Is the CCSD density matrix that of any state? H₂AsCl with As–H1 at 2.6 Å, (6e, 6o)

The model geometry is Cs, with these bond lengths in Å: As–Cl 2.20; each As–H 1.53. Angles: H1–As–H2 91°, H1–As–Cl 96°. From there As–H1 is set to 2.6 Å, the pieces moving rigidly. H is the Coulomb Hamiltonian of 6 electrons in the 6 natural orbitals of a singlet CASSCF/def2-SVP solution, with 23 inner orbitals kept full. This finite model is defined by its integrals in double precision, and its lower bounds say nothing about the continuum.

Orbitals (main atomic weights):
1: σ(As–Cl, As–H2); As 4p 42%, Cl 3p 37%
2: σ(As–Cl, As–H2); As 4p 35%, Cl 3p 32%, H2 1s 30%
3: σ(As–H1); H1 1s 50%, As 4p 48%
4: σ*(As–H1); H1 1s 49%, As 4p 48%
5: σ*(As–Cl, As–H2); As 4p 40%, H2 1s 27%
6: σ*(As–Cl, As–H2); As 4p 55%, H2 1s 20%

The determinant Φ with occupations |222000⟩ lies at −2694.3202 hartree. E is H's lowest singlet eigenvalue, in millihartree (mEh) from there, and −E will be called the correlation energy. Which positivity conditions do the CCSD moments break, and does that take the CCSD energy below E?

Energy bounds are rounded outwards (lower ones down, upper ones up), and the Hartree–Fock, MP2, CCSD and CCSD(T) energies towards E. The bounds' gaps, and the percentages that follow, come from the printed numbers.

⟨H⟩ is linear in the one- and two-electron density matrices (the moments), so its minimum under conditions that every state obeys is a lower bound, here certified in interval arithmetic. The minimizing moments are called the optimum. With annihilators a, occupations n = a†a and their total N, ⟨B†B⟩ ≥ 0 for any linear combination B of monomials aa (D), a†a† (Q) or a†a (G). For aaa (T1) or a†aa (T2), the three-electron terms cancel in ⟨B†B + BB†⟩ ≥ 0. The moments are spin-invariant, and obey the sum rules ⟨X(N − 6)⟩ = ⟨XS_z⟩ = 0 for X = 1 or a†a.

Full CI (175 singlet functions) gives a state Ψ with the leading weights |222000⟩ 0.820, |220200⟩ 0.151, |112011⟩ 0.0097, |022020⟩ 0.0041, |202002⟩ 0.0037, |202020⟩ 0.0029. Ψ proves E ≤ −94.783 and is numerically exact, so a lower bound's gap to that is its own slack. MP2, CCSD (iterated from the CISD amplitudes) and CCSD(T) are floating-point values for the same H, on the restricted Hartree–Fock solution that Φ relaxes to. Its HOMO–LUMO gap is 0.35 hartree. In mEh from Φ, it lies at −0.228, MP2 at −51.873, CCSD at −94.728 and CCSD(T) at −94.815.

The CCSD moments are symmetrized matrix elements between its left (Λ) and right states. They obey the sum rules and give its energy, but since the two states differ, squares need not be positive. Like the optima, they are uncertified. In this selection, n with no arrow counts both spins, and S is an orbital's spin.
rounded mean of | Ψ | CCSD | DQG+T1+T2 | DQG
n₁ | 1.973 | 1.973 | 1.973 | 1.969
n₂ | 1.971 | 1.971 | 1.971 | 1.971
n₃ | 1.687 | 1.687 | 1.687 | 1.688
n₄ | 0.313 | 0.313 | 0.313 | 0.312
n₅ | 0.030 | 0.030 | 0.030 | 0.031
n₆ | 0.025 | 0.026 | 0.025 | 0.029
a†₄↑a†₄↓a₃↓a₃↑ | −0.362 | −0.362 | −0.361 | −0.361
a†₅↑a†₅↓a₁↓a₁↑ | −0.070 | −0.070 | −0.070 | −0.084
a†₆↑a†₆↓a₂↓a₂↑ | −0.066 | −0.066 | −0.066 | −0.081
S₅·S₆ | −0.009 | −0.009 | −0.009 | −0.007
S₁·S₂ | −0.009 | −0.009 | −0.009 | −0.006

An eigenvalue is the least value of a condition's mean square over B with coefficients of norm 1. For the CCSD moments:
condition | eigenvalue | its operator B
D | −0.00015 | 0.63 a₄↓a₄↑ − 0.31 a₅↓a₄↑ + 0.31 a₅↑a₄↓ + 0.27 a₃↓a₃↑ − 0.24 a₆↓a₄↑ + …
Q | −0.00012 | 0.72 a†₃↑a†₃↓ − 0.44 a†₁↑a†₁↓ − 0.33 a†₂↑a†₂↓ + 0.31 a†₄↑a†₄↓ − 0.18 a†₁↑a†₃↓ + …
G | −0.00045 | 0.43 a†₃↑a₄↑ + 0.43 a†₃↓a₄↓ + 0.37 a†₁↑a₅↑ + 0.37 a†₁↓a₅↓ − 0.35 a†₂↑a₆↑ + …
T1 | above −10⁻⁵ | –
T2 | −0.0014 | 0.51 n₄↑a₃↑ + 0.51 n₄↓a₃↑ − 0.50 a†₃↓a₄↓a₄↑ − 0.35 n₃↓a₃↑ + 0.15 n₅↓a₃↑ + …

CCSD violates D, for example on orbitals 3 [σ(As–H1)] and 4 [σ*(As–H1)]. Take B₁ = a₃↓a₃↑ and B₂ = a₄↓a₄↑.
rounded mean of | Ψ | CCSD
B₁†B₁ = n₃↑n₃↓ | 0.842580 | 0.842368
B₂†B₂ = n₄↑n₄↓ | 0.155211 | 0.155239
B₁†B₂ = a†₃↑a†₃↓a₄↓a₄↑ | −0.361518 | −0.361654
In the last column the cross term's size exceeds the Cauchy–Schwarz limit √(0.842368×0.155239) = 0.361619. For B = 3B₁ + 7B₂, ⟨B†B⟩ = 9×0.842368 + 49×0.155239 − 42×0.361654 = −0.001445, against 0.004803 in Ψ.

CCSD violates Q, for example on orbitals 3 [σ(As–H1)] and 4 [σ*(As–H1)]. Take B₁ = a†₄↑a†₄↓ and B₂ = a†₃↑a†₃↓.
rounded mean of | Ψ | CCSD
B₁†B₁ = (1−n₄↑)(1−n₄↓) = 1 − n₄↑ − n₄↓ + n₄↑n₄↓ | 0.84252 | 0.84231
B₂†B₂ = (1−n₃↑)(1−n₃↓) = 1 − n₃↑ − n₃↓ + n₃↑n₃↓ | 0.15520 | 0.15523
B₁†B₂ = a₄↓a₄↑a†₃↑a†₃↓ = a†₃↑a†₃↓a₄↓a₄↑ | −0.36152 | −0.36165
In the last column the cross term's size exceeds the Cauchy–Schwarz limit √(0.84231×0.15523) = 0.36160. For B = 3B₁ + 7B₂, ⟨B†B⟩ = 9×0.84231 + 49×0.15523 − 42×0.36165 = −0.00224, against 0.00364 in Ψ.

CCSD violates G, for example on orbitals 2 [σ(As–Cl, As–H2)], 3 [σ(As–H1)], 4 [σ*(As–H1)] and 6 [σ*(As–Cl, As–H2)]. Take B₁ = a†₄↓a₂↓ and B₂ = a†₃↑a₆↑.
rounded mean of | Ψ | CCSD
B₁†B₁ = n₂↓(1−n₄↓) = n₂↓ − n₂↓n₄↓ | 0.831678 | 0.829412
B₂†B₂ = (1−n₃↑)n₆↑ = n₆↑ − n₃↑n₆↑ | 0.002206 | 0.000317
B₁†B₂ = a†₂↓a₄↓a†₃↑a₆↑ = a†₂↓a†₃↑a₆↑a₄↓ | −0.015586 | −0.016373
In the last column the cross term's size exceeds the Cauchy–Schwarz limit √(0.829412×0.000317) = 0.016215. For B = B₁ + 47B₂, ⟨B†B⟩ = 0.829412 + 2209×0.000317 − 94×0.016373 = −0.009397, against 4.239648 in Ψ.

CCSD violates T2, for example on orbitals 2 [σ(As–Cl, As–H2)], 3 [σ(As–H1)] and 4 [σ*(As–H1)]. Take B₁ = a†₃↓a₄↓a₄↑, B₂ = n₂↑a₃↑, B₃ = n₄↑a₃↑ and B₄ = n₄↓a₃↑, with {B₁†, B₂} = 0 (braces are anticommutators).
rounded mean of | Ψ | CCSD
{B₁†, B₁} = (1−n₃↓)n₄↑n₄↓ + n₃↓(1−n₄↑)(1−n₄↓) = n₃↓ − n₃↓n₄↑ − n₃↓n₄↓ + n₄↑n₄↓ | 0.997678 | 0.997509
{B₂†, B₂} = n₂↑n₃↑ + n₂↑(1−n₃↑) | 0.985523 | 0.985535
{B₃†, B₃} = n₃↑n₄↑ + (1−n₃↑)n₄↑ | 0.156347 | 0.156464
{B₄†, B₄} = n₃↑n₄↓ + (1−n₃↑)n₄↓ | 0.156347 | 0.156464
{B₁†, B₃} = a†₄↑a₄↑a₃↑a†₄↑a†₄↓a₃↓ = −a†₄↑a†₄↓a₃↓a₃↑ | 0.361518 | 0.361654
{B₁†, B₄} = a†₄↓a₄↓a₃↑a†₄↑a†₄↓a₃↓ = −a†₄↑a†₄↓a₃↓a₃↑ | 0.361518 | 0.361654
{B₂†, B₃} = n₂↑n₃↑n₄↑ + n₂↑(1−n₃↑)n₄↑ = n₂↑n₄↑ | 0.153845 | 0.156123
{B₂†, B₄} = n₂↑n₃↑n₄↓ + n₂↑(1−n₃↑)n₄↓ = n₂↑n₄↓ | 0.153888 | 0.156200
{B₃†, B₄} = n₃↑n₄↑n₄↓ + (1−n₃↑)n₄↑n₄↓ = n₄↑n₄↓ | 0.155211 | 0.155239
For B = 16B₁ + 7B₂ − 22B₃ − 22B₄, the last column gives ⟨B†B + BB†⟩ = 256×0.997509 + 49×0.985535 + 484×0.156464 + 484×0.156464 − 704×0.361654 − 704×0.361654 − 308×0.156123 − 308×0.156200 + 968×0.155239 = −0.022293, against 1.485231 in Ψ.

The lower bounds L are:
conditions | L | gap over −E | seconds
DQ | −149.073 | 57% | 0.08
DQG | −97.325 | 2.7% | 0.1
DQG+T1 | −95.133 | 0.37% | 0.2
DQG+T1+T2 | −94.806 | 0.024% | 1.5
Each comes with an identity ⟨H⟩ − L = a sum of squares, which holds for any moments that obey the sum rules. Split by condition, the certificates found give, in mEh:
certificate | moments | D | Q | G | T1 | T2 | rounding | ⟨H⟩ − L
DQ | Ψ | 25.589 | 28.701 | – | – | – | 0.000 | 54.290
DQ | CCSD | 25.142 | 29.204 | – | – | – | −0.001 | 54.345
DQG | Ψ | 0.360 | 0.325 | 1.857 | – | – | 0.000 | 2.542
DQG | CCSD | 0.299 | 0.299 | 2.000 | – | – | −0.001 | 2.597
DQG+T1 | Ψ | 0.036 | 0.039 | 0.104 | 0.171 | – | 0.000 | 0.350
DQG+T1 | CCSD | 0.003 | −0.008 | 0.230 | 0.180 | – | 0.000 | 0.405
DQG+T1+T2 | Ψ | 0.000 | 0.000 | 0.013 | 0.000 | 0.008 | 0.002 | 0.023
DQG+T1+T2 | CCSD | −0.003 | −0.001 | 0.074 | 0.003 | 0.004 | 0.001 | 0.078

CCSD is at least 0.055 mEh above E (about 0.058% of −E), although no state has its moments. Only DQG+T1+T2 shows that CCSD(T) is below E, and puts it at least 0.009 mEh below (about 0.0095% of −E). MP2 is at least 42.910 mEh above E (about 45% of −E).